The transverse-field Ising model on a 10-site fragment of the face-centred cubic lattice, at Γ = 1.5

With Pauli matrices on 10 sites, H = C − Γ Σ Xᵢ and C = Σ J ZᵢZⱼ over 19 bonds:
J = 1 on the path 3–4–…–8, 1–2, 1–3, 1–4, 2–4, 3–5, 3–6, 4–6, 5–7, 5–8, 6–8, 7–9, 7–10, 8–10, 9–10
Bound the lowest energy E₀.

Bounds are rounded outwards (lower ones down, upper ones up), and the values g(b) are rounded down before they are summed. Errors come from the printed bounds.

C is least, −9, in 8 configurations, such as {3,4,7,8} down, which frustrates 1–2, 3–4, 5–6, 7–8, 9–10. So −9 − 10×1.5 = −24 ≤ E₀ ≤ −15, the energy with every X = 1. Give each site half of its bonds' energy, of size at most ½Σ|J|. Xᵢ anticommutes with that, so E₀ ≥ −2×√(1.5² + 1²) − 2×√(1.5² + 1.5²) − 2×√(1.5² + 2²) − 4×√(1.5² + 2.5²) ≥ −24.511. That ignores frustration. Sharing out only 0.4C, and bounding the rest by C's minimum, E₀ ≥ −0.6×9 − 2×√(1.5² + 0.4²) − 2×√(1.5² + 0.6²) − 2×√(1.5² + 0.8²) − 4×√(1.5² + 1²) ≥ −22.348.

No off-diagonal element is positive, so E₀ ≥ min Hψ/ψ over configurations, for any ψ > 0 (Barta). Take ψ = r^(C/2) with r = 0.79. If flipping site i raises C by 2bᵢ, then Hψ/ψ = Σ g(bᵢ) with g(b) = −b/2 − 1.5×0.79ᵇ, which is at least −2.962 at b = 5, −2.585 at 4, −2.24 at 3, −1.937 at 2, −1.685 at 1, −1.5 at 0, −1.399 at −1, −1.404 at −2, −1.543 at −3, −1.852 at −4, −2.375 at −5. The worst configuration at each value of C:
C | configurations | down spins of the worst | Hψ/ψ
−9 | 8 | {3,4,7,8} | 4g(3) + 2g(2) + 2g(1) + 2g(0) ≥ −19.204
−7 | 32 | {1,3,4,7,8} | 3g(3) + 2g(2) + 2g(1) + 2g(0) + g(−1) ≥ −18.363
−5 | 114 | {2,3,8,9} | 2g(4) + 2g(2) + 2g(1) + 4g(−1) ≥ −18.01
−3 | 232 | {2,3,4,5,7,8,9} | g(5) + 2g(3) + 4g(0) + 2g(−1) + g(−3) ≥ −17.783
−1 | 212 | {2,3,8} | 2g(4) + g(2) + g(1) + 4g(−1) + g(−2) + g(−3) ≥ −17.335
1 | 128 | {1,8,9} | g(4) + g(3) + g(2) + g(1) + g(0) + g(−1) + g(−2) + 3g(−3) ≥ −17.379
3 | 126 | {2,3,9} | g(4) + 2g(2) + g(1) + 2g(−1) + 3g(−3) + g(−4) ≥ −17.423
5 | 80 | {3,4} | g(3) + g(2) + g(1) + g(0) + 2g(−1) + g(−2) + g(−3) + g(−4) + g(−5) ≥ −17.334
7 | 32 | {2…9} | 2g(3) + 2g(0) + 2g(−2) + 2g(−3) + 2g(−5) ≥ −18.124
9 | 32 | {1,9} | g(3) + g(2) + g(0) + g(−1) + g(−2) + 2g(−3) + g(−4) + 2g(−5) ≥ −18.168
11 | 14 | {2,9} | 2g(2) + 2g(−1) + 2g(−3) + 2g(−4) + 2g(−5) ≥ −18.212
13 | 8 | {1} | g(3) + g(0) + 2g(−2) + 2g(−3) + g(−4) + 3g(−5) ≥ −18.611
15 | 4 | {2} | g(2) + g(−1) + g(−2) + 2g(−3) + 2g(−4) + 3g(−5) ≥ −18.655
19 | 2 | {} | 2g(−2) + 2g(−3) + 2g(−4) + 4g(−5) ≥ −19.098
So Barta's bound is E₀ ≥ −19.204.

The eigenvector certifies −17.23145 ≤ E₀ ≤ −17.23144. It has mean X ≈ 0.87, and weight ≈ 0.13 on the 8 minima of C. Optimized Barta and Rayleigh bounds, with sizes counted after symmetry, and errors from that upper end relative to the 2.23144 that it gains below −15:
  log ψ ∝ C (1 parameter): −19.192 (88%) and −17.109 (5.5%)
  a weight per bond (8 parameters): −18.200 (43%) and −17.167 (2.9%)
  + ZᵢZⱼ at distance 2 (14 parameters): −17.585 (16%) and −17.2247 (0.30%)
  + all ZᵢZⱼ (21 parameters): −17.487 (11%) and −17.2296 (0.082%)
  + any function of each bᵢ (30 parameters): −17.340 (4.9%) and −17.23065 (0.035%)
Minimizing ⟨H⟩ subject only to ⟨O†O⟩ ≥ 0 needs no enumeration. It gives −17.456 (10%; 68 moments) with O spanned by 1 and single Paulis, −17.456 (10%; 161 moments) with bond ZZ too and −17.2375 (0.27%; 1057 moments, 0.8 s) with all bond strings.

The two simple lower bounds at other fields, each retuned, with wC shared out among the sites and the rest bounded by C's minimum:
Γ | w | anticommutation ≥ | r | Barta ≥ | E₀ ≤
0.25 | 0.05 | −11.24 | 0.554 | −10.11 | −9.63
1 | 0.25 | −17.91 | 0.736 | −15.16 | −13.24
3 | 0.8 | −35.70 | 0.87 | −32.67 | −31.25
10 | 1 | −101.96 | 0.9537 | −100.97 | −100.43